Closed-form bounds for a C₂₀H₁₄ hydrocarbon with four hexagons in the Hubbard model

The molecule is C₂₀H₁₄, with the SMILES C=CC1=CC=C2C=CC=C3C=C4C=CC(=C)C=C4C1=C23. Its 20 carbons, numbered in that order, have one π orbital each, and the 23 bonds are 1–2–…–16, 17–18–19–20, 3–19, 6–20, 10–20, 12–18 and 15–17. The Hamiltonian is H = −t Σ hᵢⱼ + U Σ nᵢ↑nᵢ↓, where hᵢⱼ = Σσ (c†ᵢσ cⱼσ + h.c.) hops along a bond. Here t = 1 and U = 3, so energies are in units of t.

We bracket E₀, the lowest energy of this finite lattice model with 20 π electrons, from the bond graph and its spectrum. Working figures are rounded, while bounds come from interval arithmetic.

Bounds are rounded outwards (lower ones down, upper ones up), and working figures to the nearest. Gaps and percentages come from the printed bounds, and a percentage after “at least” is rounded down.

The graph is bipartite, with the 10 atoms 1, 3, 5, 7, 9, 11, 13, 15, 18 and 20 on one sublattice and 10 on the other, so by Lieb's theorem the ground state has spin 0. Its adjacency matrix A has no zero eigenvalues, and the eigenvalues are ±x, where y = x² solves y¹⁰ − 23y⁹ + 219y⁸ − … + 9 = 0. So x = 2.5537, 2.1292, 1.9064, 1.6386, 1.3081, 1.2672, 1.0747, 0.8247, 0.6640 and 0.1811. Dropping the repulsion gives E₀ ≥ −2Σx ≥ −27.096.

Langer and Mattis's bound splits H − 15 by spin, into two copies of Tσ + 0.75Σsᵢ(nᵢσ − ½), where Tσ is one spin's hopping and sᵢ = 2nᵢ,−σ − 1 = ±1 is conserved. With s the diagonal matrix of those signs, each is at least −½tr√(A² + 0.5625 − 0.75(As + sA)). Changing sign on one sublattice reverses only the last term, so by concavity it can be dropped:
E₀ ≥ 15 − tr√(A² + 0.5625) ≈ 15 − 2(2.6616 + 2.2574 + 2.0486 + 1.8021 + 1.5079 + 1.4725 + 1.3105 + 1.1147 + 1.0017 + 0.7716) = −16.8972, and the certified bound is E₀ ≥ −16.898.

Counting closed walks avoids the eigenvalues. From tr A² = 46, Jensen's inequality gives E₀ ≥ 15 − 20√(23/10 + 0.5625) ≥ −18.838. The graph has 23 bonds, 34 two-bond paths, 50 three-bond paths, eight three-armed stars and four 6-cycles, so tr A⁴ = 2×23 + 4×34 = 182 and tr A⁶ = 2×23 + 12×34 + 6×50 + 12×8 + 12×4 = 898. The Gauss rule with these moments of y = x² has nodes at the roots of 127y² − 799y + 682, 1.0184 and 5.2729, with weights 13.9754 and 6.0246. It can only overestimate √(y + 0.5625), whose fourth derivative is negative, so E₀ ≥ −17.126, which recovers 88% of the 1.940 that Jensen lost.

For upper bounds, let the two spins fill the negative levels of −A with opposite staggered potentials ±Δ. At Δ = 0.9, with ω = √(x² + Δ²), each eigenvalue ±x contributes −x²/ω to the hopping energy and Δ/ω to the total staggered moment.

x | eigenvalues | ω | x²/ω | Δ/ω
2.5537 | 2 | 2.708 | 2.408 | 0.332
2.1292 | 2 | 2.312 | 1.961 | 0.389
1.9064 | 2 | 2.108 | 1.724 | 0.427
1.6386 | 2 | 1.869 | 1.437 | 0.482
1.3081 | 2 | 1.588 | 1.078 | 0.567
1.2672 | 2 | 1.554 | 1.033 | 0.579
1.0747 | 2 | 1.402 | 0.824 | 0.642
0.8247 | 2 | 1.221 | 0.557 | 0.737
0.6640 | 2 | 1.118 | 0.394 | 0.805
0.1811 | 2 | 0.918 | 0.036 | 0.980

The hopping energy is −22.904, and the moment per atom is m = 0.5940. Each atom's double occupancy is (1 − mᵢ²)/4, and uneven moments only lower the total, so this spin-density wave's repulsion is at most 15(1 − m²) ≈ 9.707, and E₀ ≤ −13.196. A self-consistent unrestricted determinant reaches −13.302, with |n↑ − n↓| = 0.82 (16), 0.77 (1), 0.63 (11, 17), 0.62 (2), 0.61 (14), 0.60 (5, 7, 9, 13), 0.59 (4), 0.57 (8), 0.50 (3), 0.49 (19), 0.48 (15, 18), 0.47 (12) and 0.46 (6, 10, 20) on the atoms in brackets.

The free determinant Φ can also be mixed with Σ(nᵢ↑ − ½)(nᵢ↓ − ½)Φ. Φ's bond orders pᵢⱼ = (sign A)ᵢⱼ run from 0.435 on 2–3 to 0.891 on 1–2. Before rounding, they have Σp⁴ = 3.6195 over all pairs and Σp³ = 5.3074 over bonds. By Wick's theorem the new state has norm² v = (20 + 2×3.6195)/16 = 1.7024, and lies (27.0954 + 2×5.3074)/(4v) = 5.5378 above Φ. This two-state mixture has about −12.0954 + 2.7689 − √(2.7689² + 9v), and gives E₀ ≤ −14.121.

A product of singlets puts the six-electron ground state on the hexagons {3, 4, 5, 6, 19, 20} and {12, 13, 14, 15, 17, 18} (at most −4.4333 each) and the two-electron one on 1–2, 8–9 and 10–11 (1.5 − √6.25 = −1.0000 each), and leaves one electron on each of atoms 7 and 16. The other eight bonds average to zero, so E₀ ≤ −11.866.

With the two-state mixture, −16.898 ≤ E₀ ≤ −14.121, a gap of 20% of that state's binding energy from separate atoms. A matrix-product state of bond dimension 200 reaches −15.287, so at least 41% of that gap is on the upper side. Redoing the closed-form constructions at other U, with Δ retuned (to 0, the free determinant, for U ≤ 1), gives:

U | E₀ ≥ | ≤ spin-density wave | ≤ two-state mixture | ≤ product of singlets | gap to the best of these
0.5 | −24.786 | −24.595 | −24.671 | −19.847 | 0.47%
1 | −22.794 | −22.095 | −22.387 | −17.886 | 1.8%
2 | −19.498 | −17.168 | −18.131 | −14.527 | 7.5%
4 | −14.818 | −10.501 | −10.234 | −9.822 | 41%
8 | −9.641 | −5.608 | 4.875 | −5.512 | 72%
16 | −5.440 | −2.856 | 34.615 | −2.859 | 90%